Three-index conditions on a few orbitals: singlet ScP, (6e, 9o)

The bond length is set to 2.17 Å. H is the Coulomb Hamiltonian of 6 electrons in the 9 natural orbitals of a ¹A₁ CASSCF/cc-pVDZ solution, with 15 inner orbitals (9 a₁, 3 b₁, 3 b₂) kept full. This finite model is defined by its integrals in double precision, and its lower bounds say nothing about the continuum.

Orbitals (C2v labels; main atomic weights; outer means beyond the valence shells):
1 (b₁), 2 (b₂): π; P 3p 69%, Sc 3d 28%
3 (a₁): σ; P 3p 55%, Sc 4s 29%
4 (a₁): σ*; Sc 4s 51%, P 3p 36%, non-valence 13%
5 (b₁), 6 (b₂): π*; Sc 3d 62%, P 3p 31%
7 (a₁): σ on Sc; Sc 3d 59%, P 3p 6%, non-valence 32%
8 (a₁), 9 (a₂): outer P dδ

The determinant Φ with occupations |222000000⟩ lies at −1100.3929 hartree. E is H's lowest singlet eigenvalue, in millihartree (mEh) from there, and −E will be called the correlation energy. On which orbitals must T1 and T2′ be imposed to mend the DQG lower bound?

Energy bounds are rounded outwards (lower ones down, upper ones up). The gaps and percentages that follow come from the printed numbers.

⟨H⟩ is linear in the one- and two-electron density matrices (the moments), so its minimum under conditions that every state obeys is a lower bound, here certified in interval arithmetic. The minimizing moments are called the optimum. With annihilators a, occupations n = a†a and their total N, ⟨B†B⟩ ≥ 0 for any linear combination B of monomials aa (D), a†a† (Q) or a†a (G). For aaa (T1) or a†aa (T2), the three-electron terms cancel in ⟨B†B + BB†⟩ ≥ 0. T2′ is ⟨B†B + CC†⟩ ≥ 0, where C is of type a†aa and B adds single annihilators to it. The moments are spin-invariant, and obey the sum rules ⟨X(N − 6)⟩ = ⟨XS_z⟩ = 0 for X = 1 or a†a.

Full CI (672 ¹A₁ functions) gives a state Ψ with the leading weights |222000000⟩ 0.820, |220200000⟩ 0.069, |112011000⟩ 0.022, |202002000⟩ 0.015, |022020000⟩ 0.015, |121110000⟩ 0.0081 and occupations 1.905, 1.905, 1.802, 0.176, 0.085, 0.085, 0.021, 0.010, 0.010. Ψ proves E ≤ −131.107 and is numerically exact, so a lower bound's gap to that is its own slack. DQG gives E ≥ −144.12 in 0.2 s, a gap of 13.013 mEh, or 9.9% of the correlation energy.

Restricted to k orbitals, T1 and T2′ are matrices with one row for each operator, or k(2k² − k + 1) spin-adapted rows. The DQG optimum, with (uncertified) occupations 1.876, 1.876, 1.789, 0.197, 0.103, 0.103, 0.028, 0.015, 0.015, violates them by over 10⁻⁵ on 8 of the 36 pairs, 52 of the 84 triples and 116 of the 126 quadruples of orbitals. An eigenvalue is the least value of a condition's mean square over B with coefficients of norm 1. Each line below adds the conditions on one of the most violated sets to DQG, or on all sets of a size at once, as separate matrices.
orbitals | rows | lowest eigenvalue | E ≥ | DQG gap closed
{3,8} | 14 | −0.0019 | −144.11 | 0.1%
{3,9} | 14 | −0.0019 | −144.11 | 0.1%
{3,4,7} | 48 | −0.0043 | −143.89 | 1.8%
{3,4,8} | 48 | −0.0024 | −144.10 | 0.2%
{3,4,9} | 48 | −0.0024 | −144.10 | 0.2%
{1,3,4,5} | 116 | −0.0089 | −143.95 | 1.3%
{2,3,4,6} | 116 | −0.0089 | −143.95 | 1.3%
{3,4,5,7} | 116 | −0.0048 | −143.82 | 2.3%
{3,4,6,7} | 116 | −0.0048 | −143.82 | 2.3%
all pairs | 504 | – | −144.08 | 0.3%
all triples | 4032 | – | −143.77 | 2.7%

Now grow the best of those quadruples, 3 [σ], 4 [σ*], 5 [π*] and 7 [σ on Sc], by adding each time the orbital that exposes the lowest eigenvalue. The DQG optimum violates T1 on the set. Take B₁ = a₇↓a₇↑a₃↑, B₂ = a₄↓a₄↑a₃↑ and B₃ = a₇↑a₄↓a₃↑ (braces are anticommutators).
rounded mean of | Ψ | DQG
{B₁†, B₁} = n₃↑n₇↑n₇↓ + (1−n₃↑)(1−n₇↑)(1−n₇↓) = 1 − n₃↑ − n₇↑ − n₇↓ + n₃↑n₇↑ + n₃↑n₇↓ + n₇↑n₇↓ | 0.0886 | 0.0920
{B₂†, B₂} = n₃↑n₄↑n₄↓ + (1−n₃↑)(1−n₄↑)(1−n₄↓) | 0.0110 | 0.0086
{B₃†, B₃} = n₃↑n₄↓n₇↑ + (1−n₃↑)(1−n₄↓)(1−n₇↑) | 0.0106 | 0.0033
{B₁†, B₂} = [n₃↑ + (1−n₃↑)]a†₇↑a†₇↓a₄↓a₄↑ = a†₇↑a†₇↓a₄↓a₄↑ | 0.0136 | 0.0216
{B₁†, B₃} = −[n₃↑n₇↑ − (1−n₃↑)(1−n₇↑)]a†₇↓a₄↓ = (1 − n₃↑ − n₇↑)a†₇↓a₄↓ | 0.0058 | 0.0057
{B₂†, B₃} = −[n₃↑n₄↓ − (1−n₃↑)(1−n₄↓)]a†₄↑a₇↑ = (1 − n₃↑ − n₄↓)a†₄↑a₇↑ | −0.0050 | −0.0053
For B = B₁ − 3B₂ − 3B₃, the last column gives ⟨B†B + BB†⟩ = 0.0920 + 9×0.0086 + 9×0.0033 − 6×0.0216 − 6×0.0057 − 18×0.0053 = −0.0601, against 0.0766 in Ψ.
The DQG optimum violates T2′ on the set. Take B₁ = a†₃↓a₇↑a₄↑, B₂ = a†₇↓a₄↑a₃↑, B₃ = a†₄↓a₄↑a₃↑ and B₄ = a†₇↓a₇↑a₃↑.
rounded mean of | Ψ | DQG
{B₁†, B₁} = (1−n₃↓)n₄↑n₇↑ + n₃↓(1−n₄↑)(1−n₇↑) = n₃↓ − n₃↓n₄↑ − n₃↓n₇↑ + n₄↑n₇↑ | 0.88580 | 0.88207
{B₂†, B₂} = n₃↑n₄↑(1−n₇↓) + (1−n₃↑)(1−n₄↑)n₇↓ | 0.00445 | 0.00794
{B₃†, B₃} = n₃↑n₄↑(1−n₄↓) + (1−n₃↑)(1−n₄↑)n₄↓ | 0.00414 | 0.00353
{B₄†, B₄} = n₃↑n₇↑(1−n₇↓) + (1−n₃↑)(1−n₇↑)n₇↓ | 0.00175 | 0.00136
{B₁†, B₂} = [n₄↑ + (1−n₄↑)]a†₇↑a†₇↓a₃↓a₃↑ = a†₇↑a†₇↓a₃↓a₃↑ | −0.04348 | −0.06792
{B₁†, B₃} = −[n₄↑ + (1−n₄↑)]a†₄↓a†₇↑a₃↓a₃↑ = −a†₄↓a†₇↑a₃↓a₃↑ | −0.01884 | −0.02048
{B₁†, B₄} = −[n₇↑ + (1−n₇↑)]a†₄↑a†₇↓a₃↓a₃↑ = −a†₄↑a†₇↓a₃↓a₃↑ | 0.01884 | 0.02048
{B₂†, B₃} = −[n₃↑n₄↑ − (1−n₃↑)(1−n₄↑)]a†₄↓a₇↓ = (1 − n₃↑ − n₄↑)a†₄↓a₇↓ | 0.00143 | 0.00076
{B₂†, B₄} = [n₃↑(1−n₇↓) − (1−n₃↑)n₇↓]a†₄↑a₇↑ = (n₃↑ − n₇↓)a†₄↑a₇↑ | −0.00151 | 0.00009
{B₃†, B₄} = [n₃↑ + (1−n₃↑)]a†₄↑a†₇↓a₇↑a₄↓ = a†₄↑a†₇↓a₇↑a₄↓ | −0.00099 | 0.00041
For B = B₁ + 7B₂ + 4B₃ − 11B₄, the last column gives ⟨B†B + BB†⟩ = 0.88207 + 49×0.00794 + 16×0.00353 + 121×0.00136 − 14×0.06792 − 8×0.02048 − 22×0.02048 + 56×0.00076 − 154×0.00009 − 88×0.00041 = −0.08049, against 0.60766 in Ψ. With 116 rows on {3,4,5,7} (0.2 s), E ≥ −143.82: 2.3% of the DQG gap is closed.

Adding orbital 1, 2, 6, 8 or 9 would expose an eigenvalue of −0.012, −0.0022, −0.0020, −0.0031 or −0.0030, so 1 [π] is next. The previous optimum violates T1 on the enlarged set. Take B₁ = a₄↓a₃↑a₁↑ and B₂ = a₅↑a₁↓a₁↑.
rounded mean of | Ψ | optimum
{B₁†, B₁} = n₁↑n₃↑n₄↓ + (1−n₁↑)(1−n₃↑)(1−n₄↓) = 1 − n₁↑ − n₃↑ − n₄↓ + n₁↑n₃↑ + n₁↑n₄↓ + n₃↑n₄↓ | 0.0082 | 0.0099
{B₂†, B₂} = n₁↑n₁↓n₅↑ + (1−n₁↑)(1−n₁↓)(1−n₅↑) | 0.0041 | 0.0017
{B₁†, B₂} = [n₁↑ + (1−n₁↑)]a†₃↑a†₄↓a₅↑a₁↓ = a†₃↑a†₄↓a₅↑a₁↓ | 0.0012 | 0.0049
In the last column the cross term's size exceeds the Cauchy–Schwarz limit √(0.0099×0.0017) = 0.0041. For B = B₁ − 2B₂, ⟨B†B + BB†⟩ = 0.0099 + 4×0.0017 − 4×0.0049 = −0.0029, against 0.0198 in Ψ.
The previous optimum violates T2′ on the enlarged set. Take B₁ = a†₅↓a₇↑a₄↑, B₂ = a†₁↓a₄↑a₃↑ and B₃ = a†₄↓a₅↑a₄↑.
rounded mean of | Ψ | optimum
{B₁†, B₁} = n₄↑(1−n₅↓)n₇↑ + (1−n₄↑)n₅↓(1−n₇↑) = n₅↓ − n₄↑n₅↓ + n₄↑n₇↑ − n₅↓n₇↑ | 0.0321 | 0.0385
{B₂†, B₂} = (1−n₁↓)n₃↑n₄↑ + n₁↓(1−n₃↑)(1−n₄↑) | 0.0100 | 0.0059
{B₃†, B₃} = n₄↑(1−n₄↓)n₅↑ + (1−n₄↑)n₄↓(1−n₅↑) | 0.0074 | 0.0046
{B₁†, B₂} = −[n₄↑ + (1−n₄↑)]a†₁↓a†₇↑a₅↓a₃↑ = −a†₁↓a†₇↑a₅↓a₃↑ | −0.0121 | −0.0147
{B₁†, B₃} = [n₄↑ + (1−n₄↑)]a†₄↓a†₇↑a₅↓a₅↑ = a†₄↓a†₇↑a₅↓a₅↑ | 0.0004 | 0.0007
{B₂†, B₃} = −[n₄↑ + (1−n₄↑)]a†₃↑a†₄↓a₅↑a₁↓ = −a†₃↑a†₄↓a₅↑a₁↓ | −0.0012 | −0.0049
For B = B₁ + 2B₂ + B₃, the last column gives ⟨B†B + BB†⟩ = 0.0385 + 4×0.0059 + 0.0046 − 4×0.0147 + 2×0.0007 − 4×0.0049 = −0.0103, against 0.0271 in Ψ. With 230 rows on {1,3,4,5,7} (0.3 s), E ≥ −143.16: 7.4% of the DQG gap is closed.

Adding orbital 2, 6, 8 or 9 would expose an eigenvalue of −0.0039, −0.0041, −0.0052 or −0.0039, so 8 [outer P dδ] is next. The previous optimum violates T2′ on the enlarged set. Take B₁ = n₈↑a₃↑, B₂ = n₈↓a₃↑ and B₃ = a†₈↓a₈↑a₃↓.
rounded mean of | Ψ | optimum
{B₁†, B₁} = n₃↑n₈↑ + (1−n₃↑)n₈↑ = n₈↑ | 0.0052 | 0.0074
{B₂†, B₂} = n₃↑n₈↓ + (1−n₃↑)n₈↓ | 0.0052 | 0.0074
{B₃†, B₃} = n₃↓n₈↑(1−n₈↓) + (1−n₃↓)(1−n₈↑)n₈↓ | 0.0029 | −0.0001
{B₁†, B₂} = n₃↑n₈↑n₈↓ + (1−n₃↑)n₈↑n₈↓ = n₈↑n₈↓ | 0.0022 | 0.0057
{B₁†, B₃} = a†₈↓a₈↑a₃↓a†₃↑a†₈↑a₈↑ = −a†₃↑a†₈↓a₈↑a₃↓ | −0.0002 | −0.0018
{B₂†, B₃} = a†₃↑a†₈↓a₈↓a†₈↓a₈↑a₃↓ = a†₃↑a†₈↓a₈↑a₃↓ | 0.0002 | 0.0018
The last column's −0.0001 for B₃ is already impossible, and the cross terms make it worse. For B = B₁ − B₂ + B₃, ⟨B†B + BB†⟩ = 0.0074 + 0.0074 − 0.0001 − 2×0.0057 − 2×0.0018 − 2×0.0018 = −0.0039, against 0.0081 in Ψ. With 402 rows on {1,3,4,5,7,8} (0.6 s), E ≥ −142.71: 11% of the DQG gap is closed.

Adding orbital 2, 6 or 9 would expose an eigenvalue of −0.0041, −0.0036 or −0.0048, so 9 [outer P dδ] is next. The previous optimum violates T1 on the enlarged set. Take B₁ = a₉↓a₉↑a₅↑, B₂ = a₈↓a₈↑a₅↑ and B₃ = a₅↑a₁↓a₁↑.
rounded mean of | Ψ | optimum
{B₁†, B₁} = n₅↑n₉↑n₉↓ + (1−n₅↑)(1−n₉↑)(1−n₉↓) = 1 − n₅↑ − n₉↑ − n₉↓ + n₅↑n₉↑ + n₅↑n₉↓ + n₉↑n₉↓ | 0.94977 | 0.94635
{B₂†, B₂} = n₅↑n₈↑n₈↓ + (1−n₅↑)(1−n₈↑)(1−n₈↓) | 0.94977 | 0.94375
{B₃†, B₃} = n₁↑n₁↓n₅↑ + (1−n₁↑)(1−n₁↓)(1−n₅↑) | 0.00410 | 0.00392
{B₁†, B₂} = [n₅↑ + (1−n₅↑)]a†₉↑a†₉↓a₈↓a₈↑ = a†₉↑a†₉↓a₈↓a₈↑ | 0.00216 | 0.00515
{B₁†, B₃} = [n₅↑ + (1−n₅↑)]a†₉↑a†₉↓a₁↓a₁↑ = a†₉↑a†₉↓a₁↓a₁↑ | −0.03108 | −0.04617
{B₂†, B₃} = [n₅↑ + (1−n₅↑)]a†₈↑a†₈↓a₁↓a₁↑ = a†₈↑a†₈↓a₁↓a₁↑ | −0.03108 | −0.04376
For B = B₁ + B₂ + 18B₃, the last column gives ⟨B†B + BB†⟩ = 0.94635 + 0.94375 + 324×0.00392 + 2×0.00515 − 36×0.04617 − 36×0.04376 = −0.06700, against 0.99450 in Ψ.
The previous optimum violates T2′ on the enlarged set. For B = a†₉↓a₉↑a₁↑, {B†, B} = n₁↑n₉↑(1−n₉↓) + (1−n₁↑)(1−n₉↑)n₉↓ = n₉↓ + n₁↑n₉↑ − n₁↑n₉↓ − n₉↑n₉↓ has the mean 0.0015 in Ψ, but −0.0010 in that optimum. With 644 rows on {1,3,4,5,7,8,9} (0.8 s), E ≥ −142.31: 14% of the DQG gap is closed.

Adding orbital 2 or 6 would expose an eigenvalue of −0.0039 or −0.0050, so 6 [π*] is next. With 968 rows on {1,3,4,5,6,7,8,9} (1.4 s), E ≥ −140.80: 26% of the DQG gap is closed.

Orbital 2 [π] comes last. With 1,386 rows on {1,2,3,4,5,6,7,8,9} (3.0 s), E ≥ −132.671: 88% of the DQG gap is closed, and 1.564 mEh (1.2% of the correlation energy) is left.

Leaving one orbital out loses part of the full gain, from DQG to T1 and T2′ on all orbitals:
orbital | occupation in Ψ | E ≥ | share of the full gain lost
1 [π] | 1.905 | −140.80 | 71%
2 [π] | 1.905 | −140.80 | 71%
3 [σ] | 1.802 | −141.46 | 77%
4 [σ*] | 0.176 | −140.30 | 67%
5 [π*] | 0.085 | −140.23 | 66%
6 [π*] | 0.085 | −140.23 | 66%
7 [σ on Sc] | 0.021 | −139.86 | 63%
8 [outer P dδ] | 0.010 | −137.25 | 40%
9 [outer P dδ] | 0.010 | −137.25 | 40%